The transverse-field Ising model on a 10-site fragment of the face-centred cubic lattice, at Γ = 3

With Pauli matrices on 10 sites, H = C − Γ Σ Xᵢ and C = Σ J ZᵢZⱼ over 17 bonds:
J = 1 on 1–4, 2–3, 2–4, 2–5, 2–6, 2–7, 3–5, 3–7, 4–6, 4–7, 4–8, 5–7, 6–7, 6–8, 8–9, 8–10, 9–10
Bound the lowest energy E₀.

Bounds are rounded outwards (lower ones down, upper ones up), and the values g(b) are rounded down before they are summed. Errors come from the printed bounds.

C is least, −9, in 6 configurations, such as {1,2,7,8} down, which frustrates 2–7, 3–5, 4–6, 9–10. So −9 − 10×3 = −39 ≤ E₀ ≤ −30, the energy with every X = 1. Give each site half of its bonds' energy, of size at most ½Σ|J|. Xᵢ anticommutes with that, so E₀ ≥ −√(3² + 0.5²) − 2×√(3² + 1²) − 2×√(3² + 1.5²) − 2×√(3² + 2²) − 3×√(3² + 2.5²) ≥ −35.001.

No off-diagonal element is positive, so E₀ ≥ min Hψ/ψ over configurations, for any ψ > 0 (Barta). Take ψ = r^(C/2) with r = 0.867. If flipping site i raises C by 2bᵢ, then Hψ/ψ = Σ g(bᵢ) with g(b) = −b/2 − 3×0.867ᵇ, which is at least −3.97 at b = 5, −3.696 at 4, −3.456 at 3, −3.256 at 2, −3.101 at 1, −3 at 0, −2.961 at −1, −2.992 at −2, −3.104 at −3, −3.31 at −4, −3.624 at −5. The worst configuration at each value of C:
C | configurations | down spins of the worst | Hψ/ψ
−9 | 6 | {1,2,7,8} | g(4) + 3g(3) + g(2) + 3g(1) + 2g(0) ≥ −32.623
−7 | 18 | {2,7,8} | g(4) + 2g(3) + g(2) + 3g(1) + 2g(0) + g(−1) ≥ −32.128
−5 | 116 | {3,4,5,6} | 3g(3) + g(2) + 3g(1) + g(0) + 2g(−2) ≥ −31.911
−3 | 240 | {1,2,8} | g(5) + g(4) + 2g(1) + 3g(0) + 2g(−1) + g(−3) ≥ −31.894
−1 | 206 | {1,2,3,5,7,8} | g(4) + g(3) + g(2) + g(1) + 2g(0) + 2g(−1) + 2g(−3) ≥ −31.639
1 | 150 | {3,4} | g(5) + g(3) + g(1) + 3g(−1) + 4g(−2) ≥ −31.378
3 | 128 | {1,2,3,5,6,7,8} | g(5) + g(2) + g(1) + 2g(0) + g(−2) + 4g(−3) ≥ −31.735
5 | 72 | {1…5,7,8} | g(4) + g(2) + 2g(0) + g(−1) + 5g(−3) ≥ −31.433
7 | 42 | {1,8} | g(4) + g(1) + 2g(0) + g(−1) + g(−2) + 2g(−3) + 2g(−5) ≥ −32.206
9 | 22 | {8} | g(4) + 2g(0) + g(−1) + g(−2) + 3g(−3) + 2g(−5) ≥ −32.209
11 | 12 | {1,9} | g(2) + g(1) + g(0) + g(−2) + 3g(−3) + g(−4) + 2g(−5) ≥ −32.219
13 | 8 | {9} | g(2) + g(0) + g(−1) + g(−2) + 2g(−3) + g(−4) + 3g(−5) ≥ −32.599
15 | 2 | {1} | g(1) + 2g(−2) + 3g(−3) + 2g(−4) + 2g(−5) ≥ −32.265
17 | 2 | {} | g(−1) + 2g(−2) + 2g(−3) + 2g(−4) + 3g(−5) ≥ −32.645
So Barta's bound is E₀ ≥ −32.645.

The eigenvector certifies −31.13448 ≤ E₀ ≤ −31.13447. It has mean X ≈ 0.97, and weight ≈ 0.025 on the 6 minima of C. Optimized Barta and Rayleigh bounds, with sizes counted after symmetry, and errors from that upper end relative to the 1.13447 that it gains below −30:
  log ψ ∝ C (1 parameter): −32.623 (131%) and −31.118 (1.5%)
  a weight per bond (11 parameters): −31.752 (54%) and −31.1249 (0.84%)
  + ZᵢZⱼ at distance 2 (19 parameters, 0.1 s): −31.280 (13%) and −31.13401 (0.041%)
  + all ZᵢZⱼ (24 parameters): −31.231 (8.5%) and −31.13434 (0.011%)
  + any function of each bᵢ (35 parameters, 0.1 s): −31.151 (1.5%) and −31.13446 (<0.01%)
Minimizing ⟨H⟩ subject only to ⟨O†O⟩ ≥ 0 needs no enumeration. It gives −31.163 (2.5%; 79 moments) with O spanned by 1 and single Paulis, −31.163 (2.5%; 178 moments) with bond ZZ too and −31.13463 (0.014%; 961 moments, 1 s) with all bond strings.

The two simple lower bounds at other fields, each retuned, with wC shared out among the sites and the rest bounded by C's minimum:
Γ | w | anticommutation ≥ | r | Barta ≥ | E₀ ≤
0.25 | 0.1 | −11.18 | 0.55 | −10.14 | −9.51
1 | 0.35 | −17.68 | 0.729 | −15.17 | −13.04
10 | 1 | −101.66 | 0.9533 | −100.94 | −100.39